Weighted cluster bounds for the spinless t–V model on the zigzag ladder at n = 5/6

Spinless fermions move on an infinite one-dimensional lattice. The bonds are of two types:
  α (first neighbours): j–(j+1), with t = 1, V = 2
  β (second neighbours): j–(j+2), with t = 0.3, V = 0.6
Each site has four bonds.

  H = Σ_bonds [−t T_ij + V n_i n_j],

with T_ij = c†_i c_j + h.c. and n_i = c†_i c_i. There are n = 5/6 fermions per site, and e is the ground-state energy per site. How well do clusters of 2 to 14 sites bound e from below?

Bounds are rounded outwards (lower ones down, upper ones up). Unless stated otherwise, gaps and percentages come from the printed numbers.

Single bonds. Sharing each site's terms equally among its bonds writes H − μ Σ n_i, with μ = 12, as a sum of two-site operators h.
  α, 1 per cell: h = −T_12 + 2 n_1 n_2 − 3(n_1 + n_2). With N = 0 to 2 fermions the lowest levels are 0, −4 and −4.
  β, 1 per cell: h = −0.3 T_12 + 0.6 n_1 n_2 − 3(n_1 + n_2). The levels are 0, −3.3 and −5.4.
A cell has ⟨Σ n_i⟩ = 5/6, so e ≥ −4 − 5.4 + 12 × 5/6 = 0.6000.

Upper bounds come from trial states. Uncorrelated sites, filled at random, have energy 65/36. A Hartree–Fock state with about equal densities on all sites gives e ≤ 1.507890. Matrix-product states of bond dimension 16 and 40 give e ≤ 1.498673 and 1.498666. A gap is the distance from a lower bound to 1.498666, relative to the energy 65/36 − 1.498666 ≈ 0.306890 gained over the uncorrelated sites.

Anderson's clusters. Averaging a ground state over the lattice's symmetries keeps its energy and gives equivalent terms equal means. So if a cluster operator h has the same total coefficient, for each type of term, as one cell of H − μ Σ n_i, then e − (5/6)μ = ⟨h⟩, which is at least the lowest level λ of h over all sectors of particle number. Each bound has its own best μ, and a cluster's means refer to a mixture of the lowest states of h with the right density. The table gives the lower bound on e when each total is shared equally, and when the shares are optimized.
row | sites | shape | bonds | largest sector | equal weights | optimized | gap | seconds
(a) | 0 1 2 | triangle | 2α 1β | 3 | 1.380506 | 1.494444 | 1.4% | <0.1
(b) | 0 1 2 3 | two triangles | 3α 2β | 6 | 1.267187 | 1.494444 | 1.4% | <0.1
(c) | 0 1 2 3 4 | three triangles | 4α 3β | 10 | 1.237879 | 1.494444 | 1.4% | <0.1
(d) | 0 1 2 3 4 5 | four triangles | 5α 4β | 20 | 1.259784 | 1.494444 | 1.4% | <0.1
(e) | 0 1 2 3 4 5 6 | five triangles | 6α 5β | 35 | 1.319835 | 1.496366 | 0.75% | <0.1
(f) | 0 1 2 3 4 5 6 7 | six triangles | 7α 6β | 70 | 1.347185 | 1.497111 | 0.51% | <0.1
(g) | 0 1 2 3 4 5 6 7 8 | seven triangles | 8α 7β | 126 | 1.361768 | 1.497479 | 0.39% | 0.1
(h) | 0 1 2 3 4 5 6 7 8 9 | eight triangles | 9α 8β | 252 | 1.372110 | 1.497679 | 0.32% | 0.3
(i) | 0 1 2 3 4 5 6 7 8 9 10 11 | ten triangles | 11α 10β | 924 | 1.389044 | 1.497876 | 0.26% | 0.9
(j) | 0 1 2 3 4 5 6 7 8 9 10 11 12 13 | twelve triangles | 13α 12β | 3432 | 1.409586 | 1.498119 | 0.18% | 4
With equal weights (b), (c), (d), (e), (f), (g) and (h) each lose to some smaller cluster. Optimized, (a) with 3 sites beats every equal-weight row.

Number the sites as listed, from 1. Row (a) has bonds α 12 23, β 13. Its optimized weights, at μ = 6.633, round to
  h = −(T_12 + T_23)/2 − 0.3 T_13 + 2(n_1 n_2 + n_2 n_3)/2 + 0.6 n_1 n_3 − 3.8(n_1 + n_3)/2 − 2.833 n_2.
With 0, 1, 2, … fermions the lowest levels are about 0.00, −3.29, −4.033, −4.033. The proved minimum gives e ≥ −4.033140 + 6.633 × 5/6 = 1.494360. A separate certificate, not shown, has less rounded coefficients, and its own minimum over all particle numbers gives 1.494444.

Row (g) has bonds α 12 23 34 45 56 67 78 89, β 13 24 35 46 57 68 79. In its certificate, at μ = 6.569, h is the sum over rows of the coefficient times the average of the operators.
operators | equal share | mean at equal shares (uncertified) | optimized coefficient, rounded
T_ij on α bonds, total −1:
  T_12, T_89 | 1/4 | 0.01 | −0.045
  T_23, T_78 | 1/4 | 0.23 | −0.168
  T_34, T_67 | 1/4 | 0.53 | −0.331
  T_45, T_56 | 1/4 | 0.41 | −0.456
T_ij on β bonds, total −0.3:
  T_13, T_79 | 2/7 | −0.01 | −0.024
  T_24, T_68 | 2/7 | −0.19 | −0.074
  T_35, T_57 | 2/7 | −0.26 | −0.126
  T_46 | 1/7 | −0.25 | −0.076
n_i n_j on α bonds, total 2:
  n_1 n_2, n_8 n_9 | 1/4 | 0.95 | 0.905
  n_2 n_3, n_7 n_8 | 1/4 | 0.66 | 0.492
  n_3 n_4, n_6 n_7 | 1/4 | 0.41 | 0.377
  n_4 n_5, n_5 n_6 | 1/4 | 0.48 | 0.226
n_i n_j on β bonds, total 0.6:
  n_1 n_3, n_7 n_9 | 2/7 | 0.71 | −0.069
  n_2 n_4, n_6 n_8 | 2/7 | 0.66 | 0.09
  n_3 n_5, n_5 n_7 | 2/7 | 0.49 | 0.362
  n_4 n_6 | 1/7 | 0.45 | 0.217
n_i, total −6.569:
  n_1, n_9 | 2/9 | 1.00 | −0.857
  n_2, n_8 | 2/9 | 0.95 | −1.624
  n_3, n_7 | 2/9 | 0.71 | −1.504
  n_4, n_6 | 2/9 | 0.71 | −1.676
  n_5 | 1/9 | 0.77 | −0.908
The levels are about 0.00, −1.30, −2.20, −2.99, −3.58, −3.92, −3.976, −3.977, −3.977, −3.969. The proved minimum gives e ≥ −3.976971 + 6.569 × 5/6 ≥ 1.497195. A separate certificate with less rounded coefficients gives 1.497479. Equal weights let ⟨n_1 n_2⟩ exceed ⟨n_3 n_4⟩ by 0.54, and the optimum brings both to about 0.67.

Reweighting (g) gains 0.135711, or 99.1% of its gap at equal weights. By the unrounded bounds of separate runs, reweighting only n_i n_j gives 97% of that gain, only n_i gives 97% and only T_ij gives 63%. Reweighting all but n_i n_j gives over 99%, all but n_i gives over 99% and all but T_ij gives 97%.

Result: 1.498119 ≤ e ≤ 1.498666, a gap of 0.18%. The lower bound comes from row (j), by a separate certificate that is not shown. The best mean-field energy found, 1.507890, is too high by 0.009224 to 0.009771.